A gap by homotopy, when a simple bound is too crude: 6 electrons in 5 orbitals of 1,2,4,5-tetrazine with its C4–H8 bond stretched to 1.40 Å

1,2,4,5-tetrazine (C₂H₂N₄, SMILES c1nncnn1, with its heavy atoms numbered from the left), with its C4–H8 bond stretched from 1.08 to 1.40 Å. Bond lengths in Å: N2–N3, N5–N6 1.30; N3–C4, C4–N5, C1–N6 1.32. We keep 6 electrons in 5 localized RHF/6-31G orbitals, and freeze the other 36. Filled in the mean field: 1 = sp(N5), 2 = π(N2–N3–C4), 3 = π(C4–N5–N6). Empty: 4 = π*(C1–N6–N5), 5 = π*(N3–C4–N5).
H = Σ h_pq E_pq + ½ Σ (pq|rs) (E_pq E_rs − δ_qr E_ps), where E_pq = a†_p↑ a_q↑ + a†_p↓ a_q↓. It is defined by these rounded integrals, in millihartree, with h_pq = h_qp and (pq|rs) = (qp|rs) = (rs|pq). Any others are small, and are set to zero.
h11 = −2725, h22 = −1955, h33 = −2414, h44 = −1728, h55 = −1864, h12 = −15, h13 = −13, h14 = 35, h15 = −46, h23 = −97, h24 = −26, h25 = 58, h34 = −265, h35 = −202, h45 = −175
(11|11) = 781, (11|22) = 220, (11|33) = 467, (11|44) = 371, (11|55) = 367, (22|22) = 443, (22|33) = 269, (22|44) = 258, (22|55) = 372, (33|33) = 443, (33|44) = 390, (33|55) = 372, (44|44) = 481, (44|55) = 293, (55|55) = 465
(12|12) = 1, (13|13) = 37, (14|14) = 22, (15|15) = 23, (23|23) = 28, (24|24) = 30, (25|25) = 73, (34|34) = 86, (35|35) = 73, (45|45) = 39
(11|12) = 4, (11|14) = −25, (11|15) = 35, (11|23) = 15, (11|24) = 22, (11|25) = −31, (11|34) = 115, (11|35) = 111, (11|45) = 104, (22|12) = −6, (22|13) = 3, (22|14) = 5, (22|15) = −8, (22|23) = 11, (22|24) = −50, (22|25) = 54, (22|34) = 1, (22|35) = −35, (22|45) = −31, (33|12) = 4, (33|14) = −8, (33|15) = 11, (33|23) = 11, (33|24) = 27, (33|25) = −35, (33|34) = 47, (33|35) = 54, (33|45) = 64, (44|12) = 3, (44|13) = −7, (44|14) = −1, (44|15) = 5, (44|23) = −29, (44|24) = 52, (44|25) = −2, (44|34) = −42, (44|35) = 51, (44|45) = 26, (55|13) = 9, (55|14) = −1, (55|15) = 1, (55|23) = 51, (55|24) = −25, (55|25) = −30, (55|34) = 51, (55|35) = −30, (55|45) = 23
(12|24) = 3, (12|25) = −5, (12|45) = 2, (13|14) = 26, (13|15) = 25, (13|23) = 4, (13|24) = −2, (13|25) = −2, (13|34) = 2, (13|35) = −1, (14|15) = 18, (14|23) = −1, (14|25) = 3, (14|34) = −8, (14|35) = −4, (14|45) = −5, (15|24) = 3, (15|25) = −1, (15|34) = 7, (15|35) = 12, (15|45) = 8, (23|24) = −12, (23|25) = −21, (23|34) = 24, (23|35) = −21, (23|45) = 6, (24|25) = −22, (24|34) = −20, (24|35) = 14, (24|45) = 14, (25|34) = −10, (25|35) = 21, (25|45) = −24, (34|35) = 30, (34|45) = 33, (35|45) = 32

The aim is a proved window on the lowest singlet level, starting from an operator below H whose levels can be written down. The exact low levels and their states were computed first, by diagonalization. No proof relies on them, but they were used to pose the problem, and help to choose where to start, which bounds to try or keep and when to stop. A ket such as |u22d0⟩ is the normalized, spin-adapted configuration with those occupations n1, n2, …, where u and d are single electrons that raise and lower the running spin by ½ (Condon–Shortley phases, creators in orbital order). Numbers are shown rounded, so 0.00 need not be exactly zero, and bounds are rounded outwards. Any number whose inputs aren't all shown comes from unrounded values, and a list of the lowest or largest may stop within a tie.

Setting up
E₁ ≤ E₂ ≤ … are the levels of H on the 50 singlet configurations of 6 electrons.
Measure energies from ⟨22200|H|22200⟩ = 2h11 + 2h22 + 2h33 + (11|11) + (22|22) + (33|33) + 4(11|22) + 4(11|33) + 4(22|33) − 2(12|12) − 2(13|13) − 2(23|23) = −2·2725 − 2·1955 − 2·2414 + 781 + 443 + 443 + 4·220 + 4·467 + 4·269 − 2 − 2·37 − 2·28 = −8829. The mean field of |22200⟩, F_pq = h_pq + Σ_r n_r [(pq|rr) − ½(pr|rq)], has F11 = −608, F22 = −563, F33 = −564, F44 = 172, F55 = 189, F12 = −13, F23 = −45 and F45 = 73, with the rest at most 7 in size.
The lowest diagonal energies:
  |22200⟩ at 0
  ⟨u22d0|H|u22d0⟩ = F44 − F11 − (11|44) + 2(14|14) = 172 + 608 − 371 + 2·22 = 453 (sp(N5) → π*(C1–N6–N5))
  ⟨u220d|H|u220d⟩ = F55 − F11 − (11|55) + 2(15|15) = 189 + 608 − 367 + 2·23 = 476 (sp(N5) → π*(N3–C4–N5))
  |22ud0⟩ at 518

A trial state for E₁
Let ψ be the normalized lowest state in a trial space of selected configurations, with the mean μ (an upper bound), the residual r = (H − μ)ψ and the variance σ² = |r|². Select |22200⟩. Then μ = 0.0 and σ² = 27600. Adding a configuration f, with residual r and Δ = H_ff − μ, should lower μ by the second-order gain √(Δ²/4 + r²) − Δ/2 ≈ r²/Δ. Each addition cancels its share of σ², but brings new residuals.
Candidates to add:
  |22020⟩ (π(C4–N5–N6)² → π*(C1–N6–N5)²): r = 86, Δ = 1008, gain 7.3, share 27%
  |220ud⟩: r = 42.4, Δ = 899, gain 2.0, share 6.5%
  |22002⟩ (π(C4–N5–N6)² → π*(N3–C4–N5)²): r = 73, Δ = 1072, gain 4.9, share 19%
  |2uudd⟩: r = −42, Δ = 984, gain 1.8, share 6%
  |2ud02⟩: r = −29.7, Δ = 925, gain 0.95, share 3%
  |202ud⟩: r = −31.1, Δ = 1105, gain 0.875, share 4%
  |20202⟩ (π(N2–N3–C4)² → π*(N3–C4–N5)²): r = 73, Δ = 1070, gain 5.0, share 19%
Add all but |2uudd⟩ and |2ud02⟩, the best five of these for μ. Then μ = −20.1 and σ² = 8250. Choosing by gain gives μ = −19.9, σ² = 8400. If the first level is E and the second is at least β > μ, then ⟨(H − E)(H − β)⟩ ≥ 0 gives Temple's bound E ≥ μ − σ²/(β − μ), whose last term is the loss.

Dropping every square
For any occupations ν, put ρ_pp = n_p − ν_p and, for p < q, ρ_pq = E_pq + E_qp. With a and b running over these pairs, H = c + Σ u_a ρ_a + W, where W = ½ Σ (a|b) ρ_a ρ_b and u_pq = h_pq + Σ_r [ν_r (pq|rr) − ½(pr|rq)]. Any part of W with a positive definite matrix is a sum of squares and can be dropped, as in Onsager's argument.
Take ν from |22200⟩, so that u_pq = F_pq + ½ Σ_r (ν_r − 1)(pr|rq):
  u11 = −608 + ½(781 + 1 + 37 − 22 − 23) = −221
  u22 = −563 + ½(1 + 443 + 28 − 30 − 73) = −378.5
  u33 = −564 + ½(37 + 28 + 443 − 86 − 73) = −389.5
  u44 = 172 + ½(22 + 30 + 86 − 481 − 39) = −19
  u55 = 189 + ½(23 + 73 + 73 − 39 − 465) = 21.5
  u24 = −2 + ½(−50 + 24 − 52 + 24) = −29
  u25 = 1 + ½(54 − 21 − 14 + 30) = 25.5
  u34 = 0 + ½(26 − 12 + 47 + 42 − 32) = 35.5
  u35 = 0 + ½(25 − 21 + 54 − 33 + 30) = 27.5
  u12 = −11.5, u13 = −9, u14 = −14.5, u15 = 17.5, u23 = −34.5, u45 = 61.5
There W has the mean ½ Σ (pq|pq)⟨ρ_pq²⟩ = 22 + 23 + 30 + 73 + 86 + 73 = 307, so c = −307. The rounded matrix (a|b) is positive definite, by an exact check, once 0.5 is added to each (pq|pq) with p < q. As ρ_pq² ≤ 4, this shows that W ≥ −½·0.5·4·10 = −10. That leaves the one-electron operator 1661 + Σ u_pq E_pq. Rotating the orbitals to diagonalize u turns its diagonal into −222.3, −355.6, −423.3, −55.4 and 70.1. The lowest fillings in this sector:
  22200, one singlet: 1661 − 2·222.3 − 2·355.6 − 2·423.3 = −341.4
  12210, one singlet: −341.4 + 222.3 − 55.4 = −174.5
  12201, one singlet: −341.4 + 222.3 + 70.1 = −49.0
  21210, one singlet: −341.44 + 355.59 − 55.41 = −41.3
  02220, one singlet: −341.44 + 2·222.3 − 2·55.405 = −7.65
  22110, one singlet: −341.4 + 423.3 − 55.4 = 26.5
  21201, one singlet: −341.4 + 355.6 + 70.1 = 84.3
  02211, one singlet: −341.4 + 2·222.3 − 55.4 + 70.1 = 117.9
So E₁ ≥ −342, E₂ ≥ −175, E₆ ≥ 26 and E₇ ≥ 84. With β = −175, which isn't above μ, there's no bound yet.

Putting the squares back gradually
Call that one-electron operator B. As V = H − B ≥ 0, every level of H(s) = B + sV rises with s. So start from a level of B that is high enough, and raise s, so that the level below rises towards it. A lower bound on that level there holds for all larger s, which leaves one level fewer to follow (Goerisch's and Plum's homotopy).
The eigenvalues θ₁ ≤ θ₂ ≤ … of H in a trial space of selected configurations (Ritz values) bound the levels from above. Their unit vectors φ_k, with the largest coefficient positive, have residuals r_k = (H − θ_k)φ_k outside that space. Lehmann's bound is Temple's for m states at once. If level m + 1 is at least β > θ_m, then levels 1 to m are at least the eigenvalues, in order, of the matrix L_kl = θ_k δ_kl − r_k·r_l/√((β − θ_k)(β − θ_l)). For every s, select the 44 configurations with at most three electrons moved from |22200⟩. Each bound is L's top eigenvalue. At each stage, scan all the remaining s up to 1, in steps of 0.02, and take the one with the highest bound plus 15s, which favours long steps. The rows show that s, up to two others near it and the one nearest the estimate. The homotopy was run from each of B's levels 3 to 8, in each of two trial spaces. The run below was picked, among those of at most four stages that raise s at least twice, for a wide gap at a low cost. A run with more stages reached β = 52 (computed).
At s = 0, θ₆ = 26 belongs to 0.61|22ud0⟩ + 0.50|2u2d0⟩ + …, in which ⟨V⟩ = 519. So it should reach β = 84 near s = 58/519 = 0.11. From the scan:
  s = 0: θ₆ = 26.5, L66 = 26.5 − 1.87/57.5 = 26.5, level 6 ≥ 26
  s = 0.04: θ₆ = 55.0, L66 = 55.0 − 2.01/29.0 = 54.9, level 6 ≥ 54
  s = 0.06: θ₆ = 85.8, too far
  s = 0.12: θ₆ = 140.9, too far
Take s = 0.04, so E₆ ≥ 54.
At s = 0.04, θ₅ = 47 belongs to 0.59|22ud0⟩ + 0.52|2u2d0⟩ + …, in which ⟨V⟩ = 502. So it should reach β = 54 near s = 0.04 + 7/502 = 0.05. From the scan:
  s = 0.04: θ₅ = 46.9, L55 = 46.89 − 0.710/7.11 = 46.8, level 5 ≥ 46
  s = 0.06: θ₅ = 56.8, too far
Take s = 0.04, so E₅ ≥ 46.
At s = 0.04, θ₄ = −21 belongs to 0.56|2u2d0⟩ − 0.51|22ud0⟩ + …, in which ⟨V⟩ = 506. So it should reach β = 46 near s = 0.04 + 67/506 = 0.17. From the scan:
  s = 0.12: θ₄ = 19.0, L44 = 19.0 − 2.83/27.0 = 18.9, level 4 ≥ 18
  s = 0.16: θ₄ = 39.3, L44 = 39.3 − 0.710/6.70 = 39.2, level 4 ≥ 39
  s = 0.18: θ₄ = 49.6, too far
Take s = 0.16, so E₄ ≥ 39. There θ₃ = 37.7 leaves no room for another step, but the same matrix gives E₃ ≥ 36.
At s = 0.16, θ₂ = −66.5 belongs to 0.80|u22d0⟩ − 0.57|u220d⟩ + …, in which ⟨V⟩ = 624. So it should reach β = 36 near s = 0.16 + 102.5/624 = 0.32. From the scan:
  s = 0.28: θ₂ = 5.0, L22 = 5.0 − 12.4/31.0 = 4.6, level 2 ≥ 4
  s = 0.32: θ₂ = 27.5, L22 = 27.46 − 17.0/8.54 = 25.5, level 2 ≥ 25
  s = 0.36: θ₂ = 49.4, too far
Take s = 0.32, so E₂ ≥ 25.

Closing the window on E₁
With β = 25, E₁ ≥ −20.13 − 8250/45.13 = −203. From here, aim for a window of at most 2 on E₁.

Improving the trial state for E₁
The largest |r| are 41 on |2uudd⟩, 40 on |2ud20⟩ and 35 on |2ud02⟩. Totals above each cut:
  above 20: six configurations, gain 5.9, share 80%
  above 10: 11 configurations, gain 7.0, share 96%
  above 5: 17 configurations, gain 7.4, share 99.6%
  above 1: 25 configurations, gain 7.4, share 99.97%
This step's goal is to bring the window on E₁ below 1.8. Of the cuts on |r| that were tried (30, 20, 10, 5 and 3), take the highest that meets the goal. Add all above 3, and then any whose new residuals are above it, which takes the trial space from six to 32 configurations. Then μ = −29.08 and σ² = 53.1. So E₁ ≥ −29.0797 − 53.1/54.1 = −30.07.

Result
So E₁ lies in [−30.07, −29.07], a window of 1. Diagonalization gives E₁ = −29.121 and E₂ = 346 (computed).